Three spin-½ fermions in a lattice of five wells, in one dimension

Three spin-½ fermions (ħ = m = 1) move in the continuum between hard walls at x = ±5, in the potential v(x) = −2 cos(πx). They have the softened dipolar repulsion w(r) = 0.5/(r² + 0.5625)^(3/2). E is the lowest doublet, and E′ the lowest quartet.

Bounds, including those on one-particle levels and Onsager's cost, are rounded outwards (lower ones down, upper ones up). Gaps come from the printed numbers.

The lowest one-particle levels are:
orbital | free wavenumber | energy to first order in v | certified at least
1 | (1/10)π | 0.049 + 0 | −0.344
2 | (1/5)π | 0.197 + 0 | −0.240
3 | (3/10)π | 0.444 + 0 | −0.086
4 | (2/5)π | 0.790 + 0 | 0.070
5 | (1/2)π | 1.234 − 1.000 | 0.142
Dropping w gives E ≥ −2 × 0.344 − 0.240 = −0.928.

Onsager: w is positive definite, so the three particles with countercharges 0.4, 0.4 and 0.4 at −2.75, 0 and 2.75 have energy ≥ 0, self-terms included. In place of their repulsion, v gains 0.4w(|x + 2.75|) + 0.4w(|x|) + 0.4w(|x − 2.75|), at a cost of ½(3 + 0.4² + 0.4² + 0.4²)w(0) + 0.32w(2.75) + 0.16w(5.5) ≤ 2.070. The new levels give E ≥ −2 × 0.098 − 0.047 − 2.070 = −2.313, worse than dropping w.

A preliminary trial state gives E ≤ −0.64. Bazley's inequality w ≥ P[P(w + c)⁻¹P]⁻¹P − c holds for any projection P and shift c > 0. If P keeps the orbital products with energy under the cutoff −0.64 + 3c, all others stay at or above −0.64, and a finite matrix gives the bound. Projected singly, the pairs in the orbitals (1,1,2), even or odd under exchange, would trade means for harmonic means:
pair | number | ⟨w⟩ | 1/⟨1/(w + 0.05)⟩ − 0.05
(1,1) even | 1 | 0.266 | 0.062
(1,2) odd | 1.5 | 0.186 − 0.160 ≈ 0.026 | 0.015
(1,2) even | 0.5 | 0.186 + 0.160 ≈ 0.346 | 0.091
First order is about −0.928 + 0.266 + 1.5 × 0.026 + 0.5 × 0.346 ≈ −0.450. The cutoff −0.49 keeps eleven doublets and gives −0.756. The best trial state's main configurations in the first eight orbitals have these uncertified weights.
orbitals | energy | in that matrix's lowest state | in the best trial state
(1,1,2) | −2 × 0.344 − 0.240 = −0.928 | 0.9552 | 0.7165
(1,2,3) | −0.344 − 0.240 − 0.086 = −0.670 | 0.0325 | 0.0979
(2,3,3) | −0.240 − 2 × 0.086 = −0.412 | left out | 0.0537
(1,1,4) | −2 × 0.344 + 0.070 = −0.618 | 0.0122 | 0.0499
(1,2,5) | −0.344 − 0.240 + 0.142 = −0.442 | left out | 0.0308
(2,2,4) | −2 × 0.240 + 0.070 = −0.410 | left out | 0.0134
(2,3,5) | −0.240 − 0.086 + 0.142 = −0.184 | left out | 0.0104
all others | – | 0.0001 | 0.0274

Rayleigh–Ritz gives upper bounds, and gaps are relative to w's effect, 0.283.
c | cutoff | states | lower | upper | gap | time
0.05 | −0.49 | 11 | −0.76 | −0.59 | 60% | 30 ms
0.7 | 1.46 | 40 | −0.654 | −0.642 | 4.2% | 30 ms
1.5 | 3.86 | 123 | −0.6483 | −0.6438 | 1.6% | 50 ms
3 | 8.36 | 348 | −0.64547 | −0.64492 | 0.19% | 80 ms
7 | 20.36 | 1329 | −0.645092 | −0.645057 | 0.012% | 0.90 s
So −0.645092 ≤ E ≤ −0.645057. The trial state has ⟨Σw⟩ ≈ 0.160 and largest natural occupations 1.717, 0.993, 0.220, 0.045.

The same method encloses the other state.
state | bound without w | main orbitals and weight | lower | upper | minus E
lowest quartet | −0.670 | (1,2,3), 98% | −0.5762841 | −0.5762812 | [0.0687729, 0.0688108]

Other repulsions give:
w | E | E′ − E
0.05/(r² + 0.5625)^(3/2) | [−0.88122, −0.88117] | [0.22251, 0.22257]
0.125/(r² + 0.5625)^(3/2) | [−0.82307, −0.82288] | [0.17895, 0.17915]
0.25/(r² + 0.5625)^(3/2) | [−0.74712, −0.74671] | [0.12640, 0.12682]
0.75/(r² + 0.5625)^(3/2) | [−0.57773, −0.57725] | [0.04113, 0.04164]